The order of the levels of a hybrid string potential for bottomonium

In the continuum in three dimensions, H = −0.2∇² + V(r), in GeV and GeV⁻¹, for two quarks of mass 5, with V(r) = √(1.25 + 0.04r²) + 0.05/r. A level's label starts with its number of radial nodes plus one. In what order do the lowest levels come, and how short a proof does each step have?

Bounds are rounded outwards (lower ones down, upper ones up), and each staircase's heights away from the curve that it bounds, sometimes with an extra margin. Gaps between levels come from the printed numbers.

At a fixed energy ε, the reduced radial function obeys w″ = Qw, with Q = ℓ(ℓ + 1)/r² + 5(V − ε). By Sturm's theorem its zeros count the sector's levels below ε, and raising Q can only remove zeros. So a staircase above Q can prove that one level is below ε, and a staircase below Q that the next is above. The table lists consecutive levels from a validated integration, with the running number of states, not counting spin. It then gives the uncertified kinetic energy, the gap to the next level, between the middles of their intervals and relative to the lower one's kinetic energy, a separating ε, and the fewest steps found for the two staircases, with at most 60 each and round radii.

level | E between | states | ⟨T⟩ | gap | ε | steps
1s | 1.32117 and 1.32118 | 1 | 0.0776 | 133% | 1.37 | 7 + 3
1p | 1.4243 and 1.4244 | 4 | 0.133 | 80% | 1.48 | 8 + 3
1d | 1.53051 and 1.53052 | 9 | 0.185 | 2.5% | – | none found
2s | 1.53513 and 1.53514 | 10 | 0.180 | 55% | 1.58 | 11 + 7
2p | 1.63447 and 1.63448 | 13 | 0.229 | 0.70% | – | none found
1f | 1.63607 and 1.63608 | 20 | 0.234 | 42% | 1.67 | 11 + 6
2d | 1.73551 and 1.73552 | 25 | 0.276 | 1.3% | – | none found
3s | 1.73896 and 1.73897 | 26 | 0.271 | 0.46% | – | none found
1g | 1.74022 and 1.74023 | 35 | 0.282 | – | – | –

Three of these pairs of staircases are written out below. On a step of height ±k², let a be k times its length. Then y = w′/w becomes k(y + k tanh a)/(k + y tanh a) for +k², and k(y − k tan a)/(k + y tan a) for −k². w starts at zero, and the last step adds a zero if it's entered with y < −k. A wall is an infinitely high step, which starts w at zero or ends the count. Each row gives the radius where a step ends, its height (proved in interval arithmetic), a, the new y and the zeros so far. The proof itself uses unrounded a and y.

For 1p < 1.48, Q = 2/r² + 0.25/r − 7.4 + 0.5√(125 + 4r²), and a staircase above Q must give at least one zero:
r | height | a | y | zeros
0.65 | wall | – | ∞ | 0
1.2 | 3.347 | 1.006 | 2.394 | 0
1.7 | −0.085 | 0.1458 | 1.066 | 0
3.1 | −0.717 | 1.185 | −0.2489 | 0
3.8 | −0.436 | 0.4622 | −0.7115 | 0
4.6 | −0.011 | 0.08390 | −1.677 | 0
6.6 | 1.334 | 2.310 | 1.285 | 1
∞ | wall | – | – | 1

For 1d > 1.48, Q = 6/r² + 0.25/r − 7.4 + 0.5√(125 + 4r²), and a staircase below Q must give no zeros:
r | height | a | y | zeros
1.65 | 0.783 | 1.460 | 0.9858 | 0
4.7 | −0.306 | 1.687 | −0.4014 | 0
∞ | 0.228 | – | k ≈ 0.4775 | 0

For 2s < 1.58, Q = 0.25/r − 7.9 + 5√(1.25 + 0.04r²), and a staircase above Q must give at least two zeros:
r | height | a | y | zeros
0.043 | wall | – | ∞ | 0
0.25 | 3.51 | 0.3878 | 5.071 | 0
0.59 | −1.3 | 0.3877 | 1.635 | 0
1.95 | −1.85 | 1.850 | −1.997 | 0
3.5 | −1.23 | 1.719 | 0.4159 | 1
4 | −0.96 | 0.4899 | −0.08688 | 1
4.5 | −0.66 | 0.4062 | −0.4574 | 1
5 | −0.34 | 0.2915 | −0.8270 | 1
5.7 | 0.13 | 0.2524 | −1.704 | 1
7.7 | 1.65 | 2.569 | 1.397 | 2
∞ | wall | – | – | 2

For 2p > 1.58, Q = 2/r² + 0.25/r − 7.9 + 0.5√(125 + 4r²), and a staircase below Q must give at most one zero:
r | height | a | y | zeros
0.81 | 1.1 | 0.8495 | 1.518 | 0
1.3 | −0.79 | 0.4355 | 0.6154 | 0
3.9 | −1.37 | 3.043 | 0.7710 | 1
4.6 | −0.89 | 0.6604 | 0.02338 | 1
5.3 | −0.52 | 0.5048 | −0.3685 | 1
6.2 | −0.08 | 0.2546 | −0.6687 | 1
∞ | 0.54 | – | k ≈ 0.7348 | 1

For 1f < 1.67, Q = 12/r² + 0.25/r − 8.35 + 0.5√(125 + 4r²), and a staircase above Q must give at least one zero:
r | height | a | y | zeros
1.3 | wall | – | ∞ | 0
1.9 | 4.683 | 1.298 | 2.512 | 0
2.3 | 1.01 | 0.4020 | 1.482 | 0
2.7 | 0.072 | 0.1073 | 0.9498 | 0
3.1 | −0.403 | 0.2539 | 0.5655 | 0
4.2 | −0.618 | 0.8647 | −0.1934 | 0
4.7 | −0.45 | 0.3354 | −0.4749 | 0
5.3 | −0.172 | 0.2488 | −0.8184 | 0
6.1 | 0.288 | 0.4293 | −1.571 | 0
8.2 | 1.784 | 2.805 | 1.462 | 1
∞ | wall | – | – | 1

For 2d > 1.67, Q = 6/r² + 0.25/r − 8.35 + 0.5√(125 + 4r²), and a staircase below Q must give at most one zero:
r | height | a | y | zeros
1.25 | 1.41 | 1.484 | 1.316 | 0
1.85 | −0.58 | 0.4569 | 0.5091 | 0
4.6 | −1.26 | 3.087 | 0.5851 | 1
5.4 | −0.78 | 0.7065 | −0.1078 | 1
6.4 | −0.33 | 0.5745 | −0.5459 | 1
∞ | 0.33 | – | k ≈ 0.5745 | 1